A hexagon in the magnetic field B = 2

The vertices are (0, 0), (3, 0), (4, 2), (2, 4), (1, 3) and (0, 1). Bound the lowest eigenvalue λ₁ of the continuum (−i∇ − A)², with curl A = B and hard walls.

Bounds, including that on |A|, are rounded outwards (lower ones down, upper ones up). Percentages come from the printed bounds.

The flux is 2×10.5/2π = 3.34 quanta. Take A = B(0.1x − 0.5y + 0.7, 0.5x − 0.1y − 0.9).

corner | A/B | squared
(0, 0) | (0.7, −0.9) | 1.3
(3, 0) | (1, 0.6) | 1.36
(4, 2) | (0.1, 0.9) | 0.82
(2, 4) | (−1.1, −0.3) | 1.3
(1, 3) | (−0.7, −0.7) | 0.98
(0, 1) | (0.2, −1) | 1.04

So |A| ≤ 1.17B, and by the triangle inequality no √λₙ moves faster than 1.17 per unit of B. If the bound so carried for level n exceeds Ritz value n − 1, Lehmann–Goerisch restores tight lower bounds below n. Each step thus spends at least one level. At B = 0, where Lehmann–Goerisch starts the chain from Liu's bound on a higher level, 1.8926 ≤ λ₁ ≤ 1.8927. Each row carries one bound to the next field, checks it against the Ritz value below it, and encloses λ₁ there.

at the old B | new B | carried bound | Ritz | λ₁
λ₂₂ ≥ 32.64 | 0.02 | (√32.64 − 0.0234)² ≥ 32.37 | λ₂₁ ≤ 31.61 | 1.892 to 1.893
λ₂₁ ≥ 31.27 | 0.1 | (√31.27 − 0.0936)² ≥ 30.23 | λ₂₀ ≤ 29.52 | 1.894 to 1.895
λ₂₀ ≥ 29.29 | 0.24 | (√29.29 − 0.1638)² ≥ 27.54 | λ₁₉ ≤ 27.31 | 1.902 to 1.903
λ₁₈ ≥ 26.50 | 0.28 | (√26.50 − 0.0468)² ≥ 26.02 | λ₁₇ ≤ 25.74 | 1.905 to 1.906
λ₁₆ ≥ 24.97 | 0.38 | (√24.97 − 0.117)² ≥ 23.81 | λ₁₅ ≤ 23.55 | 1.916 to 1.917
λ₁₅ ≥ 23.39 | 0.56 | (√23.39 − 0.2106)² ≥ 21.39 | λ₁₄ ≤ 21.18 | 1.944 to 1.945
λ₁₄ ≥ 21.07 | 0.64 | (√21.07 − 0.0936)² ≥ 20.21 | λ₁₃ ≤ 19.97 | 1.960 to 1.961
λ₁₃ ≥ 19.91 | 0.82 | (√19.91 − 0.2106)² ≥ 18.07 | λ₁₂ ≤ 17.93 | 2.003 to 2.004
λ₁₁ ≥ 17.72 | 0.98 | (√17.72 − 0.1872)² ≥ 16.17 | λ₁₀ ≤ 16.09 | 2.050 to 2.051
λ₁₀ ≥ 15.97 | 1.06 | (√15.97 − 0.0936)² ≥ 15.23 | λ₉ ≤ 15.06 | 2.076 to 2.077
λ₉ ≥ 15.03 | 1.36 | (√15.03 − 0.351)² ≥ 12.43 | λ₈ ≤ 12.36 | 2.193 to 2.194
λ₈ ≥ 12.30 | 1.44 | (√12.30 − 0.0936)² ≥ 11.65 | λ₇ ≤ 11.61 | 2.228 to 2.229
λ₇ ≥ 11.54 | 1.52 | (√11.54 − 0.0936)² ≥ 10.91 | λ₆ ≤ 10.75 | 2.265 to 2.266
λ₆ ≥ 10.72 | 1.86 | (√10.72 − 0.3978)² ≥ 8.273 | λ₅ ≤ 8.149 | 2.443 to 2.444
λ₅ ≥ 8.138 | 1.92 | (√8.138 − 0.0702)² ≥ 7.742 | λ₄ ≤ 7.585 | 2.477 to 2.478
λ₄ ≥ 7.577 | 2 | (√7.577 − 0.0936)² ≥ 7.070 | λ₃ ≤ 5.533 | 2.52465 to 2.52468

After 16 steps with 626 quintic functions (4.6 s), 2.52465 ≤ λ₁ ≤ 2.52468, a width of 0.0047% of the magnetic shift, which is about 2.52468 − 1.8926 = 0.63208. Also 3.731 ≤ λ₂ ≤ 3.732 and 5.532 ≤ λ₃ ≤ 5.533. The Landau bound λ₁ ≥ B reaches 79% of λ₁, and the diamagnetic bound, which is the field-free 1.8926, reaches 75%. Uncertified, the field-free state has the position covariance C ≈ [0.338, 0.045; 0.045, 0.360], so its shift B² det C/tr C ≈ 0.686 in the best linear gauge is 1.09 times the true one.